Torsional levels of methanesulfenic acid

Let φ be the C–S–O–H dihedral angle of methanesulfenic acid (SMILES CSO). In cm⁻¹, on 2π-periodic functions,

H = −(d/dφ)F(d/dφ) + V, F = 21.3 + 0.6 cos φ,
V = 907 + 385 cos φ + 906 cos 2φ + 111 cos 3φ.

V was fitted to MP2/def2-TZVPP energies along a relaxed scan (rms error 9 cm⁻¹), and F to the inverse reduced moment of inertia; the rounded numbers define H. Let E₀ < E₁ < … be the levels whose states are even in φ. Bound the ground level E₀ and the spacings above it, and find what they prove about the shape of methanesulfenic acid. All claims are about this model, not about experiment.

Bounds, including derived ones, the tabulated min U and any figure marked "at least", are rounded outwards (lower ones down, upper ones up). Percentages come from the printed numbers.

Between 0° and 180°, V peaks at 0° (2309.0) and 180° (1317.0). The well at 91° has V = 0.63 and V″ = 3584.8, so its harmonic quantum is √(2·21.291·3584.8) = 390.70 and its harmonic ground level 195.98.

For any S(φ), Barta's inequality with exp S gives E₀ ≥ min U, where U = V − (FS′)′ − FS′². A cosine series S makes U a polynomial in cos φ, whose minimum is checked by Sturm's theorem.

S = −0.223 cos φ − 2.147 cos 2φ gives U ≈ 709.8 + 353.0 cos φ + 723.5 cos 2φ + 130.3 cos 3φ + 196.7 cos 4φ + 2.8 cos 5φ, with the minima 178.9 at 81° and 178.8 at 108°.

S = −0.447 cos φ − 2.17 cos 2φ − 0.061 cos 3φ gives a U with the minima 179.7 at 78° and 179.5 at 106°.

S = −0.556 cos φ − 2.761 cos 2φ − 0.0945 cos 3φ − 0.1363 cos 4φ gives a U with the minima 188.35 at 70°, 188.33 at 92° and 188.37 at 115°.

cosines in S | best min U found | distance to the upper bound 189.580599, relative to the zero-point energy 189 | time
1 | 0.6 | 100% | 70 ms
2 | 178.8 | 5.7% | 100 ms
3 | 179.5 | 5.3% | 100 ms
4 | 188.3 | 0.68% | 300 ms
6 | 189.34 | 0.13% | 500 ms
8 | 189.517 | 0.034% | 500 ms
12 | 189.5720 | 0.0045% | 1.1 s

Excited levels need another argument. Keep cos mφ for m ≤ M. Within the omitted waves H ≥ 20.7m², and only the first 3 of them couple back, so a finite matrix bounds every level from below. That floor passes E₁ only from m ≈ √(551.8/20.7) = 5.2. The upper ends are Ritz values, and the results after this table use M = 20. Rows that would repeat the one above are left out.

M | E₀ | E₁ | time
4 | [132, 207] | [245, 710] | 6 ms
8 | [189.551, 189.630] | [549.8, 554.0] | 8 ms
12 | [189.580595, 189.580616] | [551.7947, 551.7973] | 10 ms
16 | [189.580598, 189.580599] | [551.795391, 551.795392] | 10 ms

In this table Barta's bound with 4 cosines is passed at M = 8. The lowest harmonic level, 195.98, is too high by at least 6.3.

With E₁ in [551.795391, 551.795392], the spacing E₁ − E₀ is 362.21 to 362.22. The same truncation works in the other sector, where the bounds are subtracted before rounding. Among sin mφ, the lowest level is 0.00026740 to 0.00026741 above E₀. E₀ is about 1127.4 below the lowest peak, at 180°.

Gaps and ratios use the printed bounds unless stated. Intermediate decimals and uncertified values are each rounded from full precision.